An electron and a repulsive charge in a hard sphere with a tetrahedral field

In atomic units and without spin, H = ½p² + 1/r + (x²z − y²z) in the continuum ball r < 2, with ψ = 0 at its wall. Enclose E, the lowest level with L_z ≡ 1 mod 2 and even parity in y. Levels are counted within that sector.

Bounds are rounded outwards (lower ones and floors down, upper ones up). Gaps come from the printed numbers.

Split off U = (x²z − y²z), which is at least −3.08 in the ball. The rest separates, and local energies bound its first levels:
level | orbital (m) | at least | with U = −3.08
1 | 2p (1) | 3.430 | 0.350
2 | 3d (1) | 4.961 | 1.881
3 | 4f (1) | 6.858 | 3.778
4 | 4f (3) | 6.858 | 3.778
5 | 3p (1) | 8.619 | 5.539

Try f = r(2 − r)Y(1, 1), where Y(ℓ, m) are normalized spherical harmonics with Condon–Shortley signs, taken real and going as cos mφ.
  (x²z − y²z)Y(1, 1) = r³[(2√5/35)Y(2, 1) + (√210/105)Y(4, 3) − (√30/105)Y(4, 1)], and ⟨r³⟩ = 7/3.
With ⟨½p²⟩ = 21/8 and ⟨1/r⟩ = 7/8, E ≤ 2.625 + 0.875 ≤ 3.500, and the variance is 2.048. Temple's bound E ≥ ⟨H⟩ − variance/(ρ − ⟨H⟩) needs a floor ρ under level 2 but above ⟨H⟩, and 1.881 is too low.

To raise it, replace U by sU − 3.08(1 − s), so that every level rises with s. A floor ρ for one level then stays valid at larger s. There, each negative root of (H − ρ)v = μ(H − ρ)²v in a basis gives a floor ρ + 1/μ for one of the levels below (Lehmann). With 308 polynomials, and each s chosen beforehand from their Ritz values:
s | floor used | new floors, from level 1 | seconds, given the matrices
0.5 | 5.539 for level 5 | 1.869, 3.410, 5.301, 5.326 | 0.02
1 | 5.301 for level 3 | 3.345, 4.917 | 0.02
With ρ = 4.917 as the floor for level 2, the single function f gives about 3.5000 − 2.048/1.417, so E ≥ 2.0. Two orthogonal functions, each normalized, do better:
function | row of H | row of H² | coefficient
r(2 − r)Y(1, 1) | 3.5000, 0.3873 | 14.298, 11.142 | 10
r(2 − r)(r − 5/4)Y(1, 1) | 0.3873, 9.3000 | 11.142, 119.225 | −1
That mixture has ⟨H⟩ ≈ 351.554/101 ≈ 3.4807, ⟨H²⟩ ≈ 1326.185/101 ≈ 13.131 and variance 1.02, so 2.77 ≤ E ≤ 3.49.

Lehmann's lower bound is Temple's for the best mixture. Here it and Ritz's upper bound use polynomials in r, x, y and z that vanish at the wall, and Δ ≈ 1.57 is the distance to level 2.
degree | functions | Lehmann from 4.917 | Ritz | gap/Δ | seconds, given the matrices
2 | 1 | 2.0 | 3.6 | 1.0 | 0.002
3 | 3 | 2.83 | 3.42 | 0.38 | 0.002
4 | 7 | 3.25 | 3.38 | 0.083 | 0.002
5 | 13 | 3.297 | 3.351 | 0.034 | 0.003
6 | 22 | 3.3434 | 3.3458 | 0.0015 | 0.003
8 | 50 | 3.34493 | 3.34538 | 2.9e-4 | 0.004
10 | 95 | 3.3453509 | 3.3453541 | 2.0e-6 | 0.006
12 | 161 | 3.345353883 | 3.345353949 | 4.2e-8 | 0.01
The first floor, 1.881, is below E itself.

The best function has ⟨x²z − y²z⟩ ≈ −0.171 (f has 0), and its largest weights are 0.9589 on Y(1, 1), 0.0362 on Y(2, 1), 0.0037 on Y(4, 3), 5.3e-4 on Y(4, 1) and 3.1e-4 on Y(3, 3) (uncertified).

Scaling the applied field:
factor | steps in s | level 2's floor before | after | lower | upper
0.1 | 1 | 4.653 | 4.961 | 3.42956 | 3.42957
0.3 | 1 | 4.037 | 4.957 | 3.42278 | 3.42279
0.7 | 2 | 2.805 | 4.939 | 3.38883 | 3.38884
1 | 2 | 1.881 | 4.917 | 3.34535 | 3.34536
1.3 | 4 | 0.957 | 4.889 | 3.28623 | 3.28624